Barta bounds for the even (1,0) level of charges 3 and 1 in a plane at R = 1.5

An electron in ℝ² has H = −½Δ − 3/r_A − 1/r_B in atomic units, with A and B fixed 1.5 apart. With ξ = (r_A+r_B)/1.5 and η = (r_B−r_A)/1.5, the even (1,0) state is f(ξ)g(η), where f has one node and g has no node. We enclose its energy E without any integral.

Bounds are rounded outwards (lower ones down, upper ones up). Gaps come from the printed bounds.

For E = −(8/9)p², 2r_Ar_B(H−E) acts on fg as the sum of
X = −(ξ²−1)∂² − ξ∂ + p²(ξ²−1) − 6ξ and Y = −(1−η²)∂² + η∂ + p²(1−η²) − 3η.
X's second eigenvalue α and Y's lowest β grow with p and cancel at this level, so α + β ≥ 0 at some p proves E ≥ −(8/9)p². Barta's inequality, applied between the nodes, keeps them within the ranges of Xf/f and Yg/g for trial functions with the right numbers of nodes. These ratios have poles unless Xf and Yg vanish at the nodes.

From below, take p = 1.6608, t = (ξ−1)/(ξ+1) in [0,1), and f = (ξ+1)^(1.3064) e^(−1.6608ξ)h(t). Then Xf/f has the term (3.3216×1.8064 − 6)ξ ≥ 0.00013824, and the rest is −4.9925 − 1.0535t − [t(1−t)²h″ + (0.5 − 6.0304t − 1.1128t²)h′]/h. Put h = (t−0.08154)exp(∫v dt) with v = ℓ + (t−0.08154)(−0.0005), where ℓ ≈ −0.0064 has the least degree that makes Xf vanish at 0.08154. That makes the rest
1.1426 − 0.0020t − 0.0002t² + 0.0009t³ − (6×10⁻⁶)t⁴ − (3×10⁻⁷)t⁵,
whose turning and end values are 1.1426 at t = 0, 1.1413 at 0.94 and 1.1413 at 1. Adding the ξ term's 0.00013824, α ≥ 1.141.
Put g = exp(∫v dη) with v = 1.9625 − 0.1032η. Then Yg/g = 2.7583 − 3η − 2.7583η² − (1−η²)(3.7482 − 0.4051η + 0.0107η²) + η(1.9625 − 0.1032η)
= −0.9899 − 0.6324η + 0.8761η² − 0.4051η³ + 0.0107η⁴,
whose turning and end values are 0.9343 at η = −1, −1.1403 at 0.63, −1.1377 at 0.87 and −1.1407 at 1. So β ≥ −1.141, α + β ≥ 0, and E ≥ −(8/9)(1.6608)² ≥ −2.4518. Here and below, coefficients are shown rounded, but each step and value uses the exact ones.

From above, take p = 1.62, and f = (ξ+1)^(1.35) e^(−1.62ξ)h(t). Then Xf/f has the term (3.24×1.85 − 6)ξ ≤ −0.006, and the rest is −5.049 − 1.148t − [t(1−t)²h″ + (0.5 − 5.78t − 1.2t²)h′]/h. Put h = (t−0.085)exp(∫v dt) with v ≈ −0.0002, which makes Xf vanish at 0.085. That makes the rest
0.833 + 0.050t + 0.0002t² − (4×10⁻⁸)t³,
which runs from 0.833 at t = 0 to 0.884 at 1. Adding the ξ term's −0.006, α ≤ 0.88.
Put g = exp(∫v dη) with v = 2.95 − 1.01η. Then Yg/g = 2.624 − 3η − 2.624η² − (1−η²)(7.693 − 5.959η + 1.020η²) + η(2.95 − 1.01η)
= −5.068 + 5.909η + 3.038η² − 5.959η³ + 1.020η⁴,
whose turning and end values are −0.960 at η = −1, −6.541 at −0.42, −0.964 at 0.89 and −1.060 at 1. So β ≤ −0.96, α + β ≤ −0.08, and E ≤ −(8/9)(1.62)² ≤ −2.33.

At p = 1.6608, α's floor 1.141 becomes −2.29 with the node 0.08154 at 0.07154, 0.26 with the node 0.08154 at 0.09154 and 1.142 without the coefficient −0.0005. At p = 1.6608, β's floor −1.141 becomes −3.11 without the coefficient 1.9625 and −1.34 without the coefficient −0.1032. A floor can rise here because the certificate's numbers were rounded. Without (ξ+1)^(1.3064), Xf/f would fall like −4.3392ξ and give no bound.

Tuning p, the nodes and the polynomials in the two exponents, of the listed degrees in t and η, gives these bounds on E. It starts from a fit to the finite-difference results below. The slack is how far the floors lie under α and β at the true p.
degrees | lower | upper | gap/(−E) | slack under α, β | time
1, 0 | −3.29 | −1.21 | 85% | 0.0001, 2 | 60 ms
1, 1 | −2.46 | −2.03 | 18% | 0.0001, 0.03 | 50 ms
2, 2 | −2.452 | −2.378 | 3.0% | 2×10⁻⁶, 0.006 | 70 ms
2, 3 | −2.450 | −2.435 | 0.61% | 2×10⁻⁶, 0.002 | 80 ms
3, 4 | −2.4492 | −2.4457 | 0.14% | <10⁻⁶, 0.0009 | 0.1 s
4, 6 | −2.44891 | −2.44849 | 0.017% | <10⁻⁶, 0.0002 | 0.2 s
5, 8 | −2.448852 | −2.448761 | 0.0037% | <10⁻⁶, 0.0001 | 0.2 s

Finite differences, uncertified, give E ≈ −2.44882 and α = −β ≈ 1.135, with f vanishing at t ≈ 0.082. At degree 2, the best Yg/g touches its floor at 0.63 (weight 0.38) and 1.00 (weight 0.62), the weights being the Lagrange multipliers of the search for the highest floor. As a distribution these have ⟨η⟩ = 0.86 and ⟨η²⟩ = 0.77, against the true 0.86 and 0.78.